An expectation value from energy bounds for a well between two plateaus

(a) A particle on the line has H = −d²/dx² + V with V = 4 tanh⁴x − (1/4) tanh³x + 12 tanh²x (ħ²/2m = 1). E₀ is its lowest energy. Enclose ⟨tanh²x⟩₀, the average in the eigenstate of energy E₀.
(b) As in (a), with V = 4 tanh⁴x − tanh³x + 12 tanh²x.
(c) As in (a), with V = 4 tanh⁴x − 9 tanh³x + 12 tanh²x.

Bounds are rounded outwards (lower ones down, upper ones up). Gaps and percentages come from the rounded numbers as printed.

(a) Put t = tanh x ∈ (−1, 1), so that t′ = 1 − t² and V = 4t⁴ − t³/4 + 12t², which tends to 65/4 on the left and 63/4 on the right.

If H + λO ≥ e, then E₀ + λ⟨O⟩₀ ≥ e. With an upper bound on E₀, each sign of λ bounds ⟨O⟩₀ from one side. Here O = t². Take ψ = φ = (sech x)^(10/3), so that ψ′/φ = −10t/3. Averaging over the normalized φ², (n + 20/3)⟨tⁿ⁺¹⟩ = n⟨tⁿ⁻¹⟩, so ⟨t²⟩ = 3/23, ⟨t³⟩ = 0 and ⟨t⁴⟩ = 27/667. Then
  kinetic = ⟨100t²/9⟩ = 100/69
  potential = ⟨4t⁴ − t³/4 + 12t²⟩ = 108/667 + 36/23 = 1152/667
and E₀ ≤ 100/69 + 1152/667 = 6356/2001 < 3.1765. That decimal is used below.

For real W(x), integrating ‖ψ′ + Wψ‖² by parts gives H = A†A + U, with A = d/dx + W and U = V + W′ − W². As A†A ≥ 0, H ≥ inf U, and a number lies under U if the difference can be written with no negative term.

With λ = 1, V becomes 4t⁴ − t³/4 + 13t². For W = 10t/3,
  W′ = 10/3 − 10t²/3 and W² = 100t²/9
  U = 4t⁴ − t³/4 − 13t²/9 + 10/3
  U − 19/6 = 4t⁴ − t³/4 − 13t²/9 + 1/6 = 4(t² − t/32 − 1/5)² + (3/32)(t − 4/15)² + 667t²/11520 ≥ 0
so H + O ≥ 19/6 > 3.166. Hence ⟨O⟩₀ ≥ (19/6 − 3.1765) = −59/6000 > −0.010.

With λ = −1, V becomes 4t⁴ − t³/4 + 11t². For W = 2t³/5 + 121t/40,
  W′ = −6t⁴/5 − 73t²/40 + 121/40 and W² = 4t⁶/25 + 121t⁴/50 + 14641t²/1600
  U = −4t⁶/25 + 19t⁴/50 − t³/4 + 39t²/1600 + 121/40
  U − 4831/1600 = (1 − t)[(t − 1/2)²[(9/100)(t + 1/3)² + t²(4t/25 + 23/100)] + (t/1600 + 1/320)] ≥ 0
so H − O ≥ 4831/1600 > 3.019. Hence ⟨O⟩₀ ≤ (4831/1600 − 3.1765)/(−1) = 1257/8000 < 0.158.

So −0.010 ≤ ⟨tanh²x⟩₀ ≤ 0.158, a gap of 110% of the observable's standard deviation (0.153). Numerically (uncertified) ⟨tanh²x⟩₀ ≈ 0.1315. On the same scale the lower bound misses it by 92%, and the upper by 17%.

(b) Put t = tanh x ∈ (−1, 1), so that t′ = 1 − t² and V = 4t⁴ − t³ + 12t², which tends to 17 on the left and 15 on the right.

Take ψ = φ = e^(x/16) (sech x)^(13/4), so that ψ′/φ = 1/16 − 13t/4. Averaging over the normalized φ², (n + 13/2)⟨tⁿ⁺¹⟩ = n⟨tⁿ⁻¹⟩ + (1/8)⟨tⁿ⟩, so ⟨t⟩ = 1/52, ⟨t²⟩ = 139/1040, ⟨t³⟩ = 27/4160 and ⟨t⁴⟩ = 13371/316160. Then
  kinetic = ⟨169t²/16 − 13t/32 + 1/256⟩ = 1807/1280 − 1/128 + 1/256 = 901/640
  potential = ⟨4t⁴ − t³ + 12t²⟩ = 13371/79040 − 27/4160 + 417/260 = 69813/39520
and E₀ ≤ 901/640 + 69813/39520 < 3.1744. That decimal is used below.

With λ = 1, V becomes 4t⁴ − t³ + 13t². For W = 3t³/10 + 129t/40,
  W′ = −9t⁴/10 − 93t²/40 + 129/40 and W² = 9t⁶/100 + 387t⁴/200 + 16641t²/1600
  U = −9t⁶/100 + 233t⁴/200 − t³ + 439t²/1600 + 129/40
  U − 129/40 = −9t⁶/100 + 233t⁴/200 − t³ + 439t²/1600 = t²(t − 1/2)²[(1 − t)(9t/100 + 9/50) + 343/400] + (3/50)t²(t + 1/2)² ≥ 0
so H + O ≥ 129/40 = 3.225. Hence ⟨O⟩₀ ≥ (129/40 − 3.1744) = 253/5000 > 0.050.

With λ = −1, V becomes 4t⁴ − t³ + 11t². For W = 3t³/10 + 59t/20,
  W′ = −9t⁴/10 − 41t²/20 + 59/20 and W² = 9t⁶/100 + 177t⁴/100 + 3481t²/400
  U = −9t⁶/100 + 133t⁴/100 − t³ + 99t²/400 + 59/20
  U − 59/20 = −9t⁶/100 + 133t⁴/100 − t³ + 99t²/400 = (100/99)t²(t − 99/200)² + (9/100)t⁴(t + 1)(1 − t) + 569t⁴/2475 ≥ 0
so H − O ≥ 59/20 = 2.95. Hence ⟨O⟩₀ ≤ (59/20 − 3.1744)/(−1) = 561/2500 < 0.225.

So 0.050 ≤ ⟨tanh²x⟩₀ ≤ 0.225, a gap of 114% of the observable's standard deviation (0.153). Numerically (uncertified) ⟨tanh²x⟩₀ ≈ 0.1318. On the same scale the lower bound misses it by 53%, and the upper by 61%.

(c) Put t = tanh x ∈ (−1, 1), so that t′ = 1 − t² and V = 4t⁴ − 9t³ + 12t², which tends to 25 on the left and 7 on the right.

Take ψ = φ = e^(x/2) sech³x, so that ψ′/φ = 1/2 − 3t. Averaging over the normalized φ², (n + 6)⟨tⁿ⁺¹⟩ = n⟨tⁿ⁻¹⟩ + ⟨tⁿ⟩, so ⟨t⟩ = 1/6, ⟨t²⟩ = 1/6, ⟨t³⟩ = 1/16 and ⟨t⁴⟩ = 1/16. Then
  kinetic = ⟨9t² − 3t + 1/4⟩ = 3/2 − 1/2 + 1/4 = 5/4
  potential = ⟨4t⁴ − 9t³ + 12t²⟩ = 1/4 − 9/16 + 2 = 27/16
and E₀ ≤ 5/4 + 27/16 = 47/16 < 2.938.

With λ = 2, V becomes 4t⁴ − 9t³ + 14t². For W = −t² + 53t/16 − 5/16,
  W′ = 2t³ − 53t²/16 − 2t + 53/16 and W² = t⁴ − 53t³/8 + 2969t²/256 − 265t/128 + 25/256
  U = 3t⁴ − 3t³/8 − 233t²/256 + 9t/128 + 823/256
  U − 25/8 = 3(t² − t/16 − 1/6)² + (5/64)(t + 1/20)² + 97/15360 ≥ 0
so H + 2O ≥ 25/8 = 3.125. Hence ⟨O⟩₀ ≥ (25/8 − 2.9375)/2 = 3/32 > 0.093.

With λ = −2, V becomes 4t⁴ − 9t³ + 10t². For W = −t² + 8t/3 − 5/12,
  W′ = 2t³ − 8t²/3 − 2t + 8/3 and W² = t⁴ − 16t³/3 + 143t²/18 − 20t/9 + 25/144
  U = 3t⁴ − 5t³/3 − 11t²/18 + 2t/9 + 359/144
  U − 121/50 = 3t⁴ − 5t³/3 − 11t²/18 + 2t/9 + 263/3600 = 3(t² − 5t/18 − 3/20)² + (5/144)(t − 2/5)² + 49t²/2160 ≥ 0
so H − 2O ≥ 121/50 = 2.42. Hence ⟨O⟩₀ ≤ (121/50 − 2.9375)/(−2) = 207/800 < 0.259.

So 0.093 ≤ ⟨tanh²x⟩₀ ≤ 0.259, a gap of 84% of the observable's standard deviation (0.197). Numerically (uncertified) ⟨tanh²x⟩₀ ≈ 0.1716. On the same scale the lower bound misses it by 40%, and the upper by 44%.